Weighted clusters for the spin-1/2 Heisenberg model on the deltoidal trihexagonal lattice with the diagonals of its squares, J = (1, 1, 1, 1)

Spins 1/2 sit on the infinite deltoidal trihexagonal lattice with the diagonals of its squares. Its 2D cell has six sites (A, B1 to B3, C1, C2), and B1(−1,1) is B1 shifted by (−1,1) cells. Each cell's 24 bonds form four symmetry classes:
class 1, J₁ = 1: A–B1, A–B1(−1,1), A–B2, A–B2(−1,0), A–B3, A–B3(0,1) (making a connected net)
class 2, J₂ = 1: B1–C1, B1–C2, B2–C1, B2–C2(0,1), B3–C1(−1,0), B3–C2 (making a connected net)
class 3, J₃ = 1: B1–B2, B1–B2(0,−1), B1–B3, B1–B3(1,0), B2–B3(1,0), B2–B3(0,1) (diagonals, making a connected net)
class 4, J₄ = 1: A–C1, A–C1(−1,0), A–C1(−1,1), A–C2, A–C2(0,1), A–C2(−1,1) (diagonals, making a connected net)
H = Σ J Sᵢ·Sⱼ counts each bond once, with ħ = 1. Bound the ground-state energy per site, e.

Bounds are rounded outwards (lower ones down, upper ones up). Unless stated otherwise, gaps and percentages come from the printed numbers.

Let c₁, c₂, c₃, c₄ be the means of ⟨S·S⟩ over each class. Then e = c₁ + c₂ + c₃ + c₄. Adding angular momenta shows 6c₄ ≥ −2 on a six-arm star (A, C1, C2, C1(−1,0), C2(0,1), C1(−1,1), C2(−1,1)), 6c₁ + 6c₄ ≥ −7/2 on a twelve-arm star and 2c₁ + 3c₂ + 3c₃ + c₄ ≥ −7/4 on a triangular bipyramid (B1, B2, C1, A, B3(1,0)). Multiplying by 1/18, 1/18 and 1/3 and summing gives e ≥ −0.8889.

Any state bounds e from above. These repeat a unit along the given cell vectors, perhaps with commuting or disjoint gates on top, so that interval arithmetic can evaluate them on the infinite lattice.
optimized unit | repeated by | e ≤
18 unentangled spins | (1,1) (1,−2) | −0.4049
18 spins with 72 commuting gates exp(−iθSᶻSᶻ), one a bond, in local axes | (1,1) (1,−2) | −0.5352
one 16-site and one 8-site cluster | (2,−2) (1,1) | −0.5063
one 16-site and two 1-site clusters joined by three 4-site and one 2-site gate | (1,1) (1,−2) | −0.5430

For Anderson's cluster bound, spread one cell's total couplings, 6 for c₁, 6 for c₂, 6 for c₃ and 6 for c₄, over the matching terms in a cluster, to make an operator W. Averaged over its symmetry copies, ⟨W⟩ = 6e in the ground state, so e ≥ λ/6 for its lowest eigenvalue λ. The weights can be tuned, and other terms added with weights that cancel over equivalent places, since neither changes that average. These are six of 50 clusters tried with tuned weights, each the best trade-off of bound and simplicity in its size range, except V, picked as a weaker contrast:
I, C1 with five of its six neighbours: C1, B1, B2, B3(1,0), A, A(1,−1)
II, C1 with its six neighbours: C1, B1, B2, B3(1,0), A, A(1,0), A(1,−1)
III, B1 with its eight neighbours and two further sites: B1, C1, C2, A, A(1,−1), A(1,0), A(0,−1), B2, B3, B2(0,−1), B3(1,0)
IV, B1 with its eight neighbours and four further sites: B1, C1, C2, A, A(1,−1), B2, B3, B2(0,−1), B3(1,0), C1(−1,0), C1(0,−1), C2(1,0), C2(0,1)
V, A with its twelve neighbours: A, B1, B2, B3, B2(−1,0), B3(0,1), B1(−1,1), C1, C2, C1(−1,0), C2(0,1), C1(−1,1), C2(−1,1)
VI, B1 with its eight neighbours and six further sites: B1, C1, C2, A, A(1,−1), A(1,0), A(0,−1), B2, B3, B2(0,−1), B3(1,0), C1(−1,0), C1(0,−1), C2(1,0), C2(0,1)

The table has certified lower bounds on e, with the number of free weights in brackets. The gap is from a row's best bound to the best trial state's energy, relative to that energy's magnitude, 0.5430.
cluster | sites | bonds by class | equal weights | tuned weights | added pair terms | added four-site terms | gap | seconds
I | 6 | 4+3+3+2 | −0.9513 | −0.8642 (3) | none free | −0.8334 (9) | 53% | <0.1
II | 7 | 6+3+3+3 | −0.7790 | none free | none free | none free | 43% | <0.1
III | 11 | 10+6+6+6 | −0.7645 | −0.7079 (5) | −0.7061 (7) | −0.6997 (42) | 29% | 1
IV | 13 | 6+10+6+8 | −0.7606 | −0.6837 (5) | −0.6741 (9) | not run | 24% | 1
V | 13 | 6+12+6+6 | −0.8132 | none free | none free | none free | 50% | 0.3
VI | 15 | 10+10+6+14 | −0.7198 | −0.6742 (8) | −0.6673 (15) | not run | 23% | 15
On VI, tuned weights close 26% of the gap from −0.7198 and added pair terms 3.9%. The 11 sites of III beat the 13 of V by 0.1135.

Number the sites of VI from 1 to 15. Each row's terms share its weight evenly.
for | terms | equal weight | mean in a ground state of that W | tuned weight
c₁ | 1–4, 1–5 | 1.2 | −0.152 | 2.6
c₁ | 4–8, 4–9, 5–10, 5–11 | 2.4 | −0.047 | 2.32
c₁ | 6–8, 6–11, 7–9, 7–10 | 2.4 | 0.029 | 1.08
c₂ | 1–2, 1–3 | 1.2 | 0.076 | 2.67
c₂ | 2–8, 2–11, 3–9, 3–10 | 2.4 | −0.141 | 2.69
c₂ | 8–15, 9–12, 10–13, 11–14 | 2.4 | −0.283 | 0.64
c₃ | 1–8, 1–9, 1–10, 1–11 | 4 | −0.217 | 4.78
c₃ | 8–11, 9–10 | 2 | −0.233 | 1.22
c₄ | 2–4, 2–5, 3–4, 3–5 | 12/7 | −0.283 | 3.23
c₄ | 2–6, 3–7 | 6/7 | −0.366 | 0.64
c₄ | 4–12, 4–15, 5–13, 5–14 | 12/7 | −0.244 | 1.62
c₄ | 6–14, 6–15, 7–12, 7–13 | 12/7 | −0.360 | 0.51
Equal weights let c₂ be −0.283 on 8–15 but 0.076 on the equivalent 1–2. Tuning gives these two terms the weights 0.16 and 1.3, and both means become −0.066 in a mixture of the tuned W's lowest states. For total Sᶻ = 1/2, 3/2, 5/2, 7/2, 9/2, W's lowest levels are −4.0453, −4.0441, −3.9532, −3.4538, −2.8382, and no other sector goes below the least of them. With these rounded weights, interval Cholesky factorization proves W ≥ −4.0453, so e ≥ −0.6743. The table's −0.6742 comes from a separate certificate, with the weights tuned to seven decimals.

That optimum still tells apart operators that the lattice makes equivalent. Added terms equalize the sets (a), (b) and (c) in turn, each the best of up to four tried, using four of the seven further free weights.
set | added terms | mean just before its turn | weight
(a) | S·S on 1–12, 1–13, 1–14, 1–15 | 0.044 | 0.11
(a) | S·S on 2–9, 2–10, 3–8, 3–11 | 0.028 | 0.48
(a) | S·S on 8–14, 9–13, 10–12, 11–15 | −0.058 | −0.59
(b) | S·S on 4–5 | 0.154 | −0.55
(b) | S·S on 4–6, 4–7, 5–6, 5–7 | 0.178 | 0.55
(c) | S·S on 2–12, 2–13, 3–14, 3–15 | 0.193 | −0.21
(c) | S·S on 12–13, 14–15 | 0.208 | 0.21
The twelve earlier weights are now 2.69, 2.82, 0.49, 2.68, 2.83, 0.49, 4.76, 1.24, 3.2, 0.57, 1.95, 0.28. With this rounding, W ≥ −4.0083, so e ≥ −0.6681, a gain of 0.0062. With unrounded weights, the three steps bring 77%, 19% and 5% of the gain (101% in all, owing to rounding). The table's −0.6673 comes from a separate certificate, with all 15 free weights tuned to seven decimals.

The best lower bound is the table's entry for VI with added pair terms, whose certificate isn't printed. So −0.6673 ≤ e ≤ −0.5430, which is 0.1381 to 0.2624 below the unentangled state's −0.4049. Diagonalizing 18 sites with periods (1,1) (1,−2) gives an uncertified −0.6134.
uncertified mean | optimum of cluster VI | best trial state | difference × coefficient in e
c₁ | −0.0619 | −0.0398 | 0.0221
c₂ | −0.0724 | −0.0727 | −0.0003
c₃ | −0.2195 | −0.1825 | 0.0370
c₄ | −0.3135 | −0.2482 | 0.0653
The last column adds up to 0.1241, which differs from cluster VI's gap of 0.1243 owing to rounding.

Retuning cluster IV, without added terms, at other values of J₃ gives these bounds, beside its uncertified means:
J₃ | e ≥ | c₁ | c₂ | c₃ | c₄
0.25 | −0.5888 | −0.23 | −0.27 | 0.07 | −0.10
0.5 | −0.5964 | −0.11 | −0.19 | −0.12 | −0.24
0.75 | −0.6350 | −0.07 | −0.14 | −0.18 | −0.28
1.25 | −0.7388 | −0.07 | −0.06 | −0.23 | −0.33
1.5 | −0.7965 | −0.06 | −0.05 | −0.23 | −0.33
2 | −0.9144 | −0.05 | −0.04 | −0.24 | −0.34
Used as a trial state at another J₃, the original ground state has energy e + (c₃)(J₃ − 1), which can't be below that row's bound. Since e ≤ −0.5430, J₃ = 2 gives c₃ ≥ (−0.9144 + 0.5430)/1 ≥ −0.372 and J₃ = 0.25 gives c₃ ≤ (−0.5888 + 0.5430)/(−0.75) ≤ 0.062.